Binary alloy on the two-layer bcc(110) film, with V₁, V₁′, V₂ and V₂′

The infinite two-layer bcc(110) film consists of the integer points (x, y, z) with z = 0 or 1 and x + y + z even, with metric R² = x² + 2y² + 2z². Each site has an occupation n = 0 or 1, and H = Σ V nᵢnⱼ, counting each pair once, with couplings labelled by symmetry class. A solute atom has n = 1, and a host atom n = 0.

class | R² | example | pairs per site
1 | 3 | (0,0,0) to (1,1,0), Δz = 0 | 2
1′ | 3 | (0,0,0) to (1,0,1), Δz = ±1 | 1
2 | 4 | (0,0,0) to (0,1,1), Δz = ±1 | 1
2′ | 4 | (0,0,0) to (2,0,0), Δz = 0 | 1

Bound the least energy per site E₀ at each concentration θ from 0 to 1/2, for (V₁, V₁′, V₂, V₂′) = (8, 6, 5, 6) and (10, −11, −9, 4).

With spatial averages θ = ⟨n⟩ and P = ⟨nᵢnⱼ⟩, the energy per site is E = 2V₁P₁ + V₁′P₁′ + V₂P₂ + V₂′P₂′. An inequality that holds in every state of a small cluster can be averaged over all the cluster's symmetry images. That makes it a linear constraint on these moments in any configuration, periodic or not. Below, a, b, c, … are the values on a cluster's sites, in order, and brackets give the classes of their pairs. Coexisting domains of two structures attain the chord between their points (θ, E). Kanamori's method proves a chord to be E₀ by writing E minus the chord as a sum of nonnegative terms.

For (8, 6, 5, 6), E = 16P₁ + 6P₁′ + 5P₂ + 6P₂′. A search of periodic cells suggests these structures, with moments (θ, P₁, P₁′, P₂, P₂′):
I: the pure host; (0, 0, 0, 0, 0); E = 0
II: solute atoms only where x + 2y ≡ 0 mod 4 (8-site cell); (1/4, 0, 0, 0, 0); E = 0
III: solute atoms only where x − z ≡ 0 mod 3 (6-site cell); (1/3, 0, 1/6, 0, 0); E = 1
IV: solute atoms only where x ≡ 0 mod 2 (4-site cell); (1/2, 0, 0, 1/2, 1/2); E = 11/2

Chord I–II is exact, as E = 16P₁ + 6P₁′ + 5P₂ + 6P₂′ ≥ 0.
On the tetrahedron a (0,0,0), b (2,0,0), c (1,1,0), d (1,0,1) [ac, bc in class 1; ad, bd in 1′; cd in 2; ab in 2′], the integer N = a+b+c+d has ⟨N⟩ = 4θ and ⟨N²⟩ = 4θ + 4P₁ + 4P₁′ + 2P₂ + 2P₂′, so (N−1)(N−2) ≥ 0 gives L₁ = 1 − 4θ + 2P₁ + 2P₁′ + P₂ + P₂′ ≥ 0.
Chord II–III is exact, as E − (12θ − 3) = 3L₁ + 10P₁ + 2P₂ + 3P₂′ ≥ 0.
On the triangle a (0,0,0), b (2,0,0), c (1,1,0) [ac, bc in 1; ab in 2′], (a+b+c−1)(a+b+c−2) ≥ 0 gives L₂ = 1 − 3θ + 2P₁ + P₂′ ≥ 0.
On the tetrahedron a (0,0,0), b (1,1,0), c (1,0,1), d (0,1,1) [ab, cd in 1; ac, bd in 1′; ad, bc in 2], N = a+b+c+d has ⟨N⟩ = 4θ and ⟨N²⟩ = 4θ + 4P₁ + 4P₁′ + 4P₂, so (N−1)(N−2) ≥ 0 gives L₃ = 1 − 4θ + 2P₁ + 2P₁′ + 2P₂ ≥ 0.
Chord III–IV is exact, as E − (27θ − 8) = L₁ + 5L₂ + 2L₃ ≥ 0.

The formation energies E − 33θ are −33/4 (II), −10 (III) and −11 (IV). A linear program at fixed θ also bounds E₀, starting from the range that the one-site moment leaves each term alone (Fréchet's inequalities). The table gives its bound at the θ of II, III and IV as larger clusters are admitted, and the worst gap there, relative to the 11/4 by which IV beats a random arrangement with the same θ, which has E = 33/4.

θ | 1/4 | 1/3 | 1/2 | gap
each term alone (Fréchet) | 0 | 0 | 0 | 200%
plus L on ≤ 3 sites | 0 | 0 | 3 | 91%
plus L on ≤ 4 sites | 0 | 1 | 11/2 | 0

For (10, −11, −9, 4), E = 20P₁ − 11P₁′ − 9P₂ + 4P₂′. The candidates are:
I: θ = 0, E = 0
V: solute atoms only where x ≡ 0 mod 3 (6-site cell); (1/3, 0, 0, 1/3, 0); E = −3
VI: solute atoms only where y ≡ 0 mod 2 (4-site cell); (1/2, 0, 1/2, 0, 1/2); E = −7/2

On (0,0,0), (1,1,0), (1,0,1) [ab in 1; ac in 1′; bc in 2], (a+b−c)(a+b−c−1) ≥ 0 gives L₄ = θ + P₁ − P₁′ − P₂ ≥ 0.
On the sites of L₁, N = a+b+c−d has ⟨N⟩ = 2θ and ⟨N²⟩ = 4θ + 4P₁ − 4P₁′ − 2P₂ + 2P₂′, so N(N−1) ≥ 0 gives L₅ = θ + 2P₁ − 2P₁′ − P₂ + P₂′ ≥ 0.
Chord I–V is exact, as E + 9θ = 7L₄ + 2L₅ + 9P₁ + 2P₂′ ≥ 0.
Chord V–VI is exact, as E − (−3θ − 2) = 2L₂ + 7L₄ + 2L₅ + 5P₁ ≥ 0.
The formation energies E − 4θ are −13/3 (V) and −11/2 (VI). At θ = 1/2 the linear program's bound, with Fréchet's inequalities always kept, drops from −7/2 to −4 without L₂ and −21/4 without L₄. No other single L matters there.

The searches whose results were kept took under 0.01 s, with candidate clusters and inequalities already listed.